Ground-state bootstrap of a Kerr oscillator with one-photon driving

A bosonic mode a has, with no cut-off on the number of quanta,
  H = a†²a² − 2(a† + a) − (a†²a + a†a²).
Bound its lowest eigenvalue E₀ on both sides.

Bounds, including derived ones, are rounded outwards (lower ones down, upper ones up). Widths and growth factors come from the printed numbers, and keep two significant digits.

Means are taken in a ground state, averaged over complex conjugation, so they are real. The equation of motion is
  [a, H] = 2a†a² − 2a†a − a² − 2
For y(m, n) = ⟨a†ᵐaⁿ⟩, stationarity is the recursion
  2(m − n) y(m + 1, n + 1) − (m − 2n) y(m + 1, n) − (2m − n) y(m, n + 1) + (m − n)(m + n − 1) y(m, n) + n(n + 1) y(m, n − 1) − m(m + 1) y(m − 1, n) = 0
Some of its first cases, as ⟨[O, H]⟩ = 0, are
  O = a: 2⟨a†a²⟩ − ⟨a²⟩ − 2⟨a†a⟩ − 2 = 0
  O = a²: 4⟨a†a³⟩ − 2⟨a³⟩ − 4⟨a†a²⟩ + 2⟨a²⟩ − 6⟨a⟩ = 0
  O = a†a²: 2⟨a†²a³⟩ − 3⟨a†²a²⟩ + 2⟨a†a²⟩ + 2⟨a²⟩ − 6⟨a†a⟩ = 0
  O = a³: 6⟨a†a⁴⟩ − 3⟨a⁴⟩ − 6⟨a†a³⟩ + 6⟨a³⟩ − 12⟨a²⟩ = 0
No operator lowers the ground energy, so ⟨O†[H, O]⟩ ≥ 0:
  O = a: −2⟨a†²a²⟩ + 3⟨a†a²⟩ + 2⟨a⟩ ≥ 0
  O = a†: 2⟨a†²a²⟩ − 3⟨a†a²⟩ + 4⟨a†a⟩ − 6⟨a⟩ ≥ 0
  O = a†a: ⟨a†a²⟩ + 2⟨a⟩ ≥ 0
  O = a²: −4⟨a†³a³⟩ + 6⟨a†²a³⟩ − 2⟨a†²a²⟩ + 6⟨a†a²⟩ ≥ 0
  O = a†²: 4⟨a†³a³⟩ − 6⟨a†²a³⟩ + 26⟨a†²a²⟩ − 34⟨a†a²⟩ + 32⟨a†a⟩ − 32⟨a⟩ + 4 ≥ 0

For a short certificate, H equals −8.83 + v†Gv, where the positive pivots of G's Gaussian elimination show that it is a sum of squares:
  v = (a², a†a, a, a†, 1), G = [0.2379, 0, −0.7281, 0, 0.6044; 0, 0.7621, 0.5607, −0.8326, −2.173; −0.7281, 0.5607, 2.6711, −0.6044, −3.521; 0, −0.8326, −0.6044, 0.9128, 2.3536; 0.6044, −2.173, −3.521, 2.3536, 7.9172], pivots ≈ 0.24, 0.76, 0.030, 9.7×10⁻⁴, 0.011
So E₀ ≥ −8.83.

By themselves, squares O†O with O above degree 2 add nothing, since their leading terms can't cancel. They count in the rows that impose both ⟨O†O⟩ ≥ 0 and ⟨O†[H, O]⟩ ≥ 0. The table has the least and greatest ⟨H⟩ that the constraints allow, for all O up to a degree, from exactly checked semidefinite duals. The width between them is relative to 0.446, the best upper bound's gain over the best coherent state, whose energy is about −8.367.

constraints | free moments | lower | upper | width | seconds
squares only | 8 | −8.81365 | none | — | 0.02
both, degree 2 | 7 | −8.81364 | −8.685 | 0.29 | 0.03
both, degree 3 | 10 | −8.812983124 | −8.81298240 | 1.6×10⁻⁶ | 0.05

A trial state with 70 oscillator states gives E₀ ≤ −8.812983119. With constraints left out at degree 3, each bound's distance from the opposite end of the best interval, [−8.812983124, −8.812983119], grows by the factor in brackets:

restriction | lower | upper
O above degree 2 only annihilates | −8.81337 (×77000) | −8.8103 (×3700)
O above degree 2 has at most one creation operator | −8.81323 (×49000) | −8.81205 (×1300)
⟨O†[H, O]⟩ ≥ 0 only to degree 2, stationarity kept | −8.813062 (×16000) | −8.81241 (×790)
⟨O†O⟩ only to degree 2 | −8.81336 (×75000) | −8.8091 (×5400)

With ⟨H⟩ at most the trial state's energy, the constraints bound other means, beside uncertified values.

mean of | certified at degree 3 | an optimum with squares only
a†a | [3.50640, 3.50641] | 3.51
a†²a² | [10.67621, 10.67622] | 10.68
a† + a | [3.68558, 3.68559] | 3.69
a†² + a² | [6.21040, 6.21041] | 6.21

The best coherent state, rounded to a = 1.8, gives E₀ ≤ −8.366. The ratio ⟨a†²a²⟩/⟨a†a⟩² is in [0.8683, 0.8684], so the number distribution is narrower than Poisson's. The variance of a + a† is in [0.6396, 0.6398], below the vacuum's 1.